Glauber dynamics of the Ising antiferromagnet in a field on the honeycomb lattice

Every site of the honeycomb lattice (each site has 3 neighbours) has a spin + or −. A configuration's weight has a factor 2/5 per bond with equal spins and 2 per +. At rate 1 each site is redrawn given the rest. Bound the generator's least nonzero decay rate Δ, for all large periodic systems whose sides are multiples of 6 cells.

All bounds and ranges are rounded outwards (lower limits down, upper ones up). The percentage width comes from the printed bounds.

Dobrushin's bound. A one-site difference between two coupled copies heals at rate 1. It spreads to a neighbour no faster than its influence, the total variation by which it changes that neighbour's law. So Δ ≥ 1 − Σ influence. Throughout, outside neighbours are treated as independent, even if shared or adjacent, which only adds cases. A site's law, as one neighbour (the partner) changes, with one row for each value of its odds:
other neighbours | odds +:− without the partner | P(+) if the partner is +, − | influence
++ | 8:25 | 16/141, 4/9 | 140/423
+− | 2:1 | 4/9, 5/6 | 7/18
−− | 25:2 | 5/6, 125/129 | 35/258
Here 1 − (3·7/18) is −1/6, so it fails.

Pairs. Minus the generator is a sum H of projectors hₓ = 1 − (conditional average over site x), which commute unless adjacent, so H² ≥ H + Σ{h,h′} over bonds. Also {h,h′} ≥ −c(h + h′), with c the two sites' maximal correlation given the rest. The largest distinct values:
their odds without each other | joint weights | c²
2:1, 2:1 | [[4,5], [5,1]] | 21²/(9·6·9·6) = 49/324
So the largest c equals the largest influence, and this gains nothing on Dobrushin.

Clusters. A semidefinite program shares the products in H² among the bonds and the connected sets of k sites, so that each set's Σb{h,h′} + Σah is ≥ 0 for every boundary. Then Δ ≥ 1 − Σa, summed over the sets that contain a site.
k | shapes | boundary cases | Δ ≥ (each a constant) | Δ ≥ (each a depends on the neighbours) | unknowns in the latter | seconds
2 | 1 | 6 | fails (≈ −0.17) | fails (≈ −0.050) | 6 | 0.02
3 | 1 | 18 | fails (≈ −0.11) | 0.00364 | 20 | 0.05
4 | 2 | 37 | fails (≈ −0.058) | 0.0233 | 36 | 0.4
5 | 2 | 84 | fails (≈ −0.038) | 0.0318 | 65 | 4
Without the positive products of non-neighbours, k = 5 gives none.

Upper bound. Δ ≤ ⟨H²⟩/⟨H⟩ for any test function. Take Σεₓuₓ, with u = 1, −1 on +, − and ε alternating in sign. With dₓ = hₓuₓ, the ratio is 1 + 2Σ_bonds Re(ε*ε′)⟨dd′⟩/Σ_sites |ε|²⟨d²⟩. Each average lies between its extremes over all boundary conditions of a surrounding patch:
patch | ⟨d²⟩ | ⟨dd′⟩ | Δ ≤
6 sites (0.01 s) | 0.324 to 0.741 | 0.109 to 0.247 | 0.559
10 sites (0.02 s) | 0.361 to 0.695 | 0.122 to 0.23 | 0.474
14 sites (0.03 s) | 0.409 to 0.634 | 0.136 to 0.209 | 0.357
20 sites (0.8 s) | 0.459 to 0.618 | 0.145 to 0.202 | 0.297
Per cell, the last is 1 + (−6·0.145)/(2·0.618). So 0.0318 ≤ Δ ≤ 0.297, a width of 89% of the upper bound.